Exact dimer ground states of a spin-(3/2, 3/2, ½, ½, 1) chain with two dimers and a lone spin per cell

Each cell n ∈ ℤ has spins aₙ, bₙ, cₙ, dₙ and fₙ of lengths 3/2, 3/2, ½, ½ and 1 (ħ = 1), in that order. With Tₙ = aₙ + bₙ and Uₙ = cₙ + dₙ,

H = D + λV, D = Σₙ [0.5 Tₙ² + 0.5 Uₙ²], V = Σₙ [fₙ·Tₙ₊₁ + cₙ·Tₙ + aₙ₊₁·Uₙ].

Singlets on these dimers have energy 0. Bracket the range −λ₋ ≤ λ ≤ λ₊ in which no state is lower.

Bounds are rounded outwards (lower ones down, upper ones up), but values after ≈ are rounded to the nearest. Percentages come from the printed bounds.

If C is a spin, or a sum of spins, outside a dimer of total spin T, and has length at most ℓ, then −r T²/2 ≤ C·T ≤ ℓ T²/2, with r = 1 for ℓ = ½ and ℓ + 1 otherwise, the triplet being the worst case. H ≥ 0 as long as each dimer's term in D pays for its terms in λV.

For λ > 0, the terms of V, grouped by dimer, obey (fₙ₋₁ + cₙ)·Tₙ ≥ −(5/2) Tₙ²/2 and aₙ₊₁·Uₙ ≥ −(5/2) Uₙ²/2, so λ₊ ≥ 2/5. H is also the sum of the translates of

0.5 T₂² + (1/3) U₁² + (1/6) U₂² + λ[f₁·T₂ + c₂·T₂ + a₂·U₁],

which on c₁…d₂ first turns negative at |λ| = 0.4319 for total spin 0, 0.4360 for 1, 0.5005 for 2 and 0.7749 for 3 (and no sooner for any other), so λ₊ ≥ 0.431.

Any state with ⟨λV⟩ < 0 wins once |λ| > ⟨D⟩/|⟨V⟩|. Trial states that gained little or nothing are left out. As a product state that repeats every two cells, couple d₁ + b₂ (spin 2) with a₂ to total spin ½, pointing down, so that ⟨d₁·a₂⟩ = −9/8, ⟨a₂·b₂⟩ = −27/8, ⟨dᶻ₁⟩ = −1/4, ⟨bᶻ₂⟩ = −3/4 and ⟨aᶻ₂⟩ = 1/2; likewise d₂ + b₃ with a₃, pointing up; point f₁, c₂ up and c₁, f₂ down. Per cell this has ⟨D⟩ = 5/4 and ⟨V⟩ = −7/4, so λ₊ ≤ 5/7 ≈ 0.7143. The best state of a finite run, with singlets and unpolarized lone spins elsewhere, gives λ₊ ≤ 1/2 on f₁a₂b₂ (total spin 0), 0.4597 on f₁…d₂ (0) and 0.4514 on f₁…b₃ (1). Matrix-product states of bond dimension χ give λ₊ ≤ 1.1000/2.4479 ≤ 0.4494 (χ = 16). The shares printed above for c₁…d₂ are rounded, so its optimized bound below is higher. Sharing each term among its copies in a cluster, equally or optimally, gives these lower bounds on λ₊:

best cluster tried of each length | equal shares | optimized | short of 0.4494 by | time
c₁…c₂ | 0.3999 | 0.3999 | 11% | 0.04 s
c₁…d₂ | 0.381 | 0.432 | 3.9% | 0.07 s
a₁…c₂ | 0.233 | 0.437 | 2.8% | 2 s
c₁…a₃ | 0.3999 | 0.4442 | 1.2% | 4 s

So 0.4442 ≤ λ₊ ≤ 0.4494. The lower bound comes from the row c₁…a₃, and the upper from the state with χ = 16, by separate certificates that are not printed.

For λ < 0, the terms of −V, grouped by dimer, obey −(fₙ₋₁ + cₙ)·Tₙ ≥ −(3/2) Tₙ²/2 and −aₙ₊₁·Uₙ ≥ −(3/2) Uₙ²/2, so λ₋ ≥ 2/3.

As a product state that repeats every cell, couple d₁ + a₂ (spin 2) with b₂ to total spin ½, pointing up, so that ⟨d₁·b₂⟩ = −9/8, ⟨a₂·b₂⟩ = −27/8, ⟨dᶻ₁⟩ = 1/4, ⟨aᶻ₂⟩ = 3/4 and ⟨bᶻ₂⟩ = −1/2; point c₁, f₁ up. Per cell this has ⟨D⟩ = 5/4 and ⟨V⟩ = 3/2, so λ₋ ≤ 5/6 ≈ 0.8333. Finite runs give λ₋ ≤ 0.7860 on c₁…b₂ (total spin 2), 0.7538 on c₁…d₂ (2) and 0.7314 on f₁…b₃ (3). Matrix-product states give λ₋ ≤ 1.4108/2.0226 ≤ 0.6976 (χ = 8) and 1.3558/1.9466 ≤ 0.6965 (χ = 16). Clusters give these lower bounds on λ₋:

best cluster tried of each length | equal shares | optimized | short of 0.6965 by | time
c₁…c₂ | 0.666 | 0.666 | 4.4% | 0.03 s
a₁…b₂ | 0.4999 | 0.686 | 1.5% | 0.3 s
a₁…c₂ | 0.3999 | 0.6878 | 1.2% | 2 s
c₁…a₃ | 0.666 | 0.685 | 1.7% | 4 s

So 0.6878 ≤ λ₋ ≤ 0.6965. The lower bound comes from the row a₁…c₂, and the upper from the state with χ = 16, by separate certificates that are not printed.